Vibrational levels v = 0 to 5 of ²⁷Al¹⁴N⁻

The ²Σ⁺ state of ²⁷Al¹⁴N⁻, not rotating and with electron spin ignored, is modelled in cm⁻¹ on the whole line by

H = −5.925 d²/dx² + V, V = 34480y² + 900y³ − 100y⁴ − 1500y⁵ + 700y⁶, y = 1 − e⁻ˣ < 1.

Here x = 1.8(r − 1.706) for a bond length r in Å, and the reduced mass 9.2187 u gives the kinetic coefficient K = 5.925. V was fitted to B3LYP/def2-TZVPPD energies from 1.49 to 2.08 Å (rms error 2 cm⁻¹ about its unrounded minimum) and made to keep a single well outside that range; the rounded numbers define H.

Enclose the eigenvalues E₀ < … < E₅. Could a single Morse curve have these 6 levels? All claims are about this model, not about experiment.

Bounds, including derived ones and any figure marked "at least", are rounded outwards (lower ones down, upper ones up). Unless stated otherwise, widths and differences come from the printed numbers.

A lower bound on E₅ from a trial function needs one on E₆ first. The Morse curve M = 34400(y + 0.001)² − 7 lies under V, since V − M ≈ 6.966 − 68.8y + 80y² + 900y³ − 100y⁴ − 1500y⁵ + 700y⁶ is never negative for y ≤ 1 (Sturm's theorem). Its levels, 903.8315(v + ½) − 5.925(v + ½)² − 7, are lower bounds by the min–max principle: E₀ ≥ 443.4, E₁ ≥ 1335.4, E₂ ≥ 2215.5, E₃ ≥ 3083.8, E₄ ≥ 3940.2, E₅ ≥ 4784.8 and E₆ ≥ 5617.5.

As trial functions take φ_v = exp(−(75.87 − v)x − 76.3e⁻ˣ) L_v^(151.74 − 2v)(152.6e⁻ˣ), with L a Laguerre polynomial. They are the eigenfunctions of a Morse curve close to 34494(y + 0.000917)², and their mean energies ε and variances σ² are rational. Kato's inequalities, ε − σ²/(β − ε) ≤ E_v ≤ ε + σ²/(ε − α) for E_(v−1) ≤ α < ε < β ≤ E_(v+1), pass each level's best bound so far to its neighbour. Going down, the first step is 4797.9629 − 46.74/(5617.5 − 4797.9629) for E₅. Going up from E₀ ≤ 450.553, the first step is 1343.0580 + 30.38/892.505 for E₁.

v | ε | σ² | lower | upper
0 | 450.5524 | 15.28 | 450.535 | 450.553
1 | 1343.0580 | 30.38 | 1343.023 | 1343.093
2 | 2224.0819 | 26.13 | 2224.051 | 2224.112
3 | 3093.5935 | 20.72 | 3093.569 | 3093.618
4 | 3951.5633 | 25.54 | 3951.533 | 3951.594
5 | 4797.9629 | 46.74 | 4797.905 | 4798.019

Lehmann's method uses all functions at once: if (H − λ)(H − 5617.5) is negative on a j-dimensional space, at least j levels lie between λ and 5617.5, and as at most 6 lie below that, E_(6−j) > λ. Take exp(−(70.87 + k)x − 76.3e⁻ˣ) for k = 0, …, N − 1, which span φ₀ to φ₅ at N = 6. With Ritz values from above, the widths, in parts per million of the fundamental (892.5 cm⁻¹), are as follows. The first row is the table above, and the others are taken before rounding. Only the first row's time includes optimizing the exponents.

functions | E₀ | E₁ | E₂ | E₃ | E₄ | E₅ | time
one each | 20 | 78 | 68 | 55 | 68 | 130 | 500 ms
N = 6 | <0.001 | 0.022 | 0.82 | 5.6 | 13 | 52 | 7 ms
N = 10 | <0.001 | <0.001 | <0.001 | <0.001 | 0.0044 | 0.28 | 10 ms
N = 14 | <0.001 | <0.001 | <0.001 | <0.001 | <0.001 | <0.001 | 10 ms

For v = 1, 2 and 3, ε is provably below E_v (by up to 0.0048), so the mean alone would have been a false upper bound. The best of these enclosures for ²⁷Al¹⁴N⁻, rounded outwards, are:

v | E_v | E_v − 2E_(v−1) + E_(v−2)
0 | [450.53616, 450.53617] | –
1 | [1343.05826, 1343.05827] | –
2 | [2224.08666, 2224.08667] | [−11.49372, −11.49368]
3 | [3093.59462, 3093.59463] | [−11.52046, −11.52042]
4 | [3951.55575, 3951.55576] | [−11.54685, −11.54681]
5 | [4797.94404, 4797.94405] | [−11.57286, −11.57282]

A Morse spectrum has equal second differences, so these levels are not one. Extrapolating it from the lowest three gives 10E₂ − 15E₁ + 6E₀ for v = 5. That lies in [4798.20951, 4798.20982], and is too high by at least 0.26 cm⁻¹.

Gaps and ratios use the printed bounds unless stated. Intermediate decimals and uncertified values are each rounded from full precision.